A bulk donor with spin–orbit coupling along one axis, in a Zeeman field

In effective atomic units, H = ½p² + 1.5σ_yp_z − 0.2σ_z − 1/r, with Pauli matrices σ. Enclose E, the lowest level with L_z = m = 1 and even parity under z → −z combined with σ_z, in the 3D continuum.

Bounds, including intermediate ones, are rounded outwards (lower ones down, upper ones up). Gaps and percentages come from the printed numbers.

Without the attraction, H₀ has the lowest band ½p² − √((1.5p_z)² + 0.2²). At its minimum the spin makes an angle with the field whose cosine is 4/45, and the energy is E₀ = −1.5²/2 − 0.2²/4.5 ≈ −1.13389.

Absorbing the coupling into a matrix gauge field costs at most 2.25/2, so the diamagnetic inequality at m = 1 gives E ≥ −0.125 − 1.125 − 0.2 = −1.45. Giving 0.125p² to the attraction puts its lowest level in this sector, n = 2, at −0.125/0.25. Then the band of H₀ − 0.125p² starts at −1.5²/1.5 − 0.75·0.2²/4.5 = −113/75. Together, E ≥ −2.0067. From above, the trial function r e^(−λr) with nℓ, spin = 2p, ↑ has ⟨H⟩ = 0.5λ² − 0.5λ − 0.2, and λ = 0.5 gives E ≤ −0.325.

To prove E ≥ ε, show that H − ε has no negative eigenvalue. For a share t of the kinetic energy, write H − ε = [t(p² + λ²)/2 − 1/r] + W. The bracket is diagonal in the Sturmians, which are Coulomb functions with the common exponent λ and ⟨1/r⟩ = 1. Its entries are tλn − 1, with n = radial nodes + ℓ + 1, so only the first few are negative. If W ≥ 0, then W ≥ WP(PWP)⁻¹PW for any projector P (Aronszajn), and with P on a few Sturmians that leaves a finite matrix. For one function φ, with w = ⟨s, Wφ⟩ on each Sturmian s, the determinant changes sign, so that one negative eigenvalue is lifted, if ⟨φ, Wφ⟩ + Σw²/(tλn − 1) < 0. Sturmians left out of a table have w = 0.

Take t = 0.21, λ = 1.8 and ε = −1.78. Then the band of H₀ − 0.105p² starts at −1.5²/1.58 − 0.79·0.2²/4.5 ≥ −1.43108. That is at least ε + tλ²/2 = −1.4398, so W ≥ 0. For the single Sturmian φ with nℓ, spin = 2p, ↑,
  Wφ = [2.844/r + 0.16 + 1.5σ_yp_z − 0.2σ_z]φ.
The table has each operator's element between s and φ at λ = 1. By scaling, w is their sum with the weights 0.16/1.8 ≈ 0.088889, 1.5 and −0.2/1.8 ≈ −0.11111, plus 2.844 for s = φ.
s (nℓ, spin) | overlap | σ_yp_z | σ_z | w | tλn − 1 | w²/(tλn − 1)
2p, ↑ | 2 | 0 | 2 | 2.800 | −0.244 | −32.13
3p, ↑ | −1 | 0 | −1 | 0.02222 | 0.134 | 0.0037
3d, ↓ | 0 | −1 | 0 | −1.500 | 0.134 | 16.79
The last column and ⟨φ, Wφ⟩ = 2.800 add up to −13 < 0. That lifts the bracket's only negative entry, so E ≥ −1.78.

Now P takes all Sturmians with n ≤ N. The upper bound is Rayleigh–Ritz's in the same shells, with its own λ, and both are checked in interval arithmetic.
N | functions | λ | t | lower | upper | gap/binding | seconds, given λ
2 | 1 | 1.9 | 0.2 | −1.78 | −0.32 | 12 | 0.009
3 | 3 | 1.8 | 0.16 | −1.61 | −0.59 | 8.1 | 0.009
4 | 6 | 1.7 | 0.14 | −1.52 | −0.83 | 5.5 | 0.01
6 | 15 | 1.7 | 0.101 | −1.42 | −1.08 | 2.7 | 0.01
8 | 28 | 1.7 | 0.081 | −1.353 | −1.185 | 1.3 | 0.01
11 | 55 | 1.7 | 0.063 | −1.304 | −1.236 | 0.54 | 0.01
15 | 105 | 1.5 | 0.059 | −1.271 | −1.2546 | 0.13 | 0.02
21 | 210 | 1.5 | 0.054 | −1.26003 | −1.25895 | 0.0086 | 0.05
29 | 406 | 1.5 | 0.054 | −1.259321 | −1.2593031 | 1.4e-4 | 0.2
36 | 630 | 1.5 | 0.054 | −1.25931041 | −1.25931002 | 3.1e-6 | 0.4
With E₀ = −2041/1800, the binding energy obeys 0.12542113 ≤ E₀ − E ≤ 0.12542153, and relative gaps use its lower end. The earlier lower bounds fall short of the best upper one by 152% (diamagnetic inequality), 596% (shared kinetic energy) and 415% (one-function projection).

Perturbation theory from −1/8 adds −0.2 at first order, and −1.125 (ℓ = 2) at second order. Its total, −1.450, is below the best lower bound by 152% of the binding energy.

Keeping only the lowest angular momenta, at N = 21 and the same λ, with t searched afresh:
max ℓ | its weight in ψ at N = 36 (uncertified) | lower | upper
1 | 0.0254 | −1.82 | −0.32
2 | 0.0609 | −1.61 | −0.60
3 | 0.1206 | −1.53 | −0.85
4 | 0.1215 | −1.45 | −1.01
5 | 0.1498 | −1.43 | −1.10

The best Ritz function's moments (uncertified), with the first trial's in brackets, are ⟨1/r⟩ ≈ 0.252 (0.250), ⟨r⟩ ≈ 4.98 (5.00), ⟨σ_yp_z⟩ ≈ −1.49 (0) and ⟨σ_z⟩ ≈ 0.0921 (1.00).

Other levels, bounded the same way:
sector | level | lower | upper | level − E ≥ | ≤
m = 0, even parity | 1 | −1.65462 | −1.65461 | −0.39531 | −0.39529
m = 0, odd parity | 1 | −1.61661 | −1.61659 | −0.35730 | −0.35727
m = 1, odd parity | 1 | −1.25892 | −1.25889 | 0.00039 | 0.00043

Varying a factor on the coupling:
factor | E₀ | binding at least | at most
0.3 | −0.2000 | 0.15074 | 0.15076
0.7 | −0.5694 | 0.12740 | 0.12741
1 | −2041/1800 | 0.12542 | 0.12543
1.4 | −2.210 | 0.1246 | 0.1262